Rydberg blockade on an 8-site patch of the kagome lattice, at detuning Δ = 4

8 atoms sit on a triangular grid of spacing 1 (dots are empty):
 .   .   .   1   .
   .   .   .   2
 .   3   4   5   6
   7   .   .   .
 8   .   .   .   .
A radius of 1.3 blockades 8 pairs: 1–2, 2–5, 2–6, 3–4, 3–7, 4–5, 5–6, 7–8. No such pair may be doubly excited. In units of half the Rabi frequency, H = −Σ σˣᵢ − Δk on the allowed configurations, where k counts excited atoms and Δ = 4. Bound the lowest energy E₀.

Bounds, including those on Hψ/ψ, ⟨k⟩ and the cliques' levels, are rounded outwards (lower ones down, upper ones up). Widths come from the printed bounds.

Keeping the blockade only inside the cliques {1}, {2,5,6}, {3,4}, {7,8} enlarges the space, which can only lower the energy. Each clique is then a superatom whose drive grows as √size, with lowest level −(4 + √(16 + 4×3))/2 > −4.646, −(4 + √(16 + 4×2))/2 > −4.45 and −(4 + √(16 + 4×1))/2 > −4.237, so E₀ ≥ −4.646 − 2×4.45 − 4.237 = −17.783.

Off-diagonal elements are ≤ 0, so E₀ ≥ min Hψ/ψ for any ψ > 0 (Barta). The N(k) configurations with k excitations leave at most F(k) atoms free to be excited. Take ψ = 2.2ᵏ. Then Hψ/ψ (last column) is lowest for an excited set that leaves the most free:
k | N | such a set | its free atoms | F | −k/2.2 − 4k − 2.2F ≥
0 | 1 | {} | {1…8} | 8 | −17.6
1 | 8 | {1} | {3…8} | 6 | −17.66
2 | 20 | {1,6} | {3,4,7,8} | 4 | −17.71
3 | 17 | {1,3,8} | {5,6} | 2 | −17.77
4 | 4 | {1,3,5,8} | {} | 0 | −17.82
So this ψ gives E₀ ≥ −17.82. From above, ψ = 4.1ᵏ weights the rows by N×16.81ᵏ ≈ 1, 134, 5652, 80,752, 319,397. The unrounded weights give ⟨k⟩ ≥ 3.772, so E₀ ≤ −(4 + 2/4.1)⟨k⟩ ≤ −16.92.

Now let ψ be any function of k. Barta gives E₀ ≥ −17.8 if every ratio r(k) = ψ(k+1)/ψ(k) has F(k)r(k) ≤ 17.8 − 4k − k/r(k−1). Rounding each down:
  r(0) = 17.8/8 → 2.225
  r(1) = (17.8 − 4 − 1/2.225)/6 → 2.225
  r(2) = (17.8 − 8 − 2/2.225)/4 → 2.225
  r(3) = (17.8 − 12 − 3/2.225)/2 → 2.225
and finally 17.8 − 16 − 4/2.225 ≈ 0.0022 ≥ 0. This is a tridiagonal eigenproblem with squared off-diagonals (k+1)F(k) = 8, 12, 12, 8. Rayleigh's upper bound replaces F(k) by its mean (k+1)N(k+1)/N(k), giving 8, 2²×20/8 ≈ 10.0, 3²×17/20 ≈ 7.65, 4²×4/17 ≈ 3.76.

Or each excited atom brings its own factor:
atoms | neighbours | factor | true occupation ≈
1 | 1: {2} | 4.03 | 0.95
8 | 8: {7} | 2.22 | 0.80
3 | 3: {4,7} | 2.22 | 0.46
4 | 4: {3,5} | 2.22 | 0.46
6 | 6: {2,5} | 2.22 | 0.80
7 | 7: {3,8} | 2.22 | 0.13
2 | 2: {1,5,6} | 0.21 | 0.0002
5 | 5: {2,4,6} | 2.22 | 0.13
Of the 50 configurations, none is worse than the first of these three:
  {2,4,8} excited, none free: −12 − 1/0.21 − 2/2.22 ≥ −17.663
  {2,4,7} excited, none free: −12 − 1/0.21 − 2/2.22 ≥ −17.663
  {2,3,8} excited, none free: −12 − 1/0.21 − 2/2.22 ≥ −17.663
So E₀ ≥ −17.663, against −17.82 with one factor.

Barta's and Rayleigh's bounds, each optimized separately, with parameters counted after symmetry and widths relative to the 1.3002 that driving provably gains below −16:
  ψ(k), from the two tridiagonal eigenvalues (4 parameters): [−17.7980, −16.9409], 66%
  a factor per excited atom (8 parameters): [−17.5964, −17.2543], 26%
  × a function of k (11 parameters): [−17.5841, −17.2548], 25%
  × a factor per free atom (16 parameters): [−17.3286, −17.2966], 2.5%
  × pair factors at distance 2 in the blockade graph (18 parameters): [−17.3278, −17.2966], 2.4%
  eigenvector (all 50 configurations): [−17.3003, −17.3002]

Eigenvectors also give E₀ ≥ −16.3744 at Δ = 3.75 and −18.2334 at 4.25. By concavity in Δ, the ground state's ⟨k⟩ lies between 4(17.3002 − 16.3744) = 3.7032 and 4(18.2334 − 17.3002) = 3.7328. So a measurement finds one of the 4 maximum independent sets with probability ≥ ⟨k⟩ − 3 ≥ 0.7032 (numerically 0.75).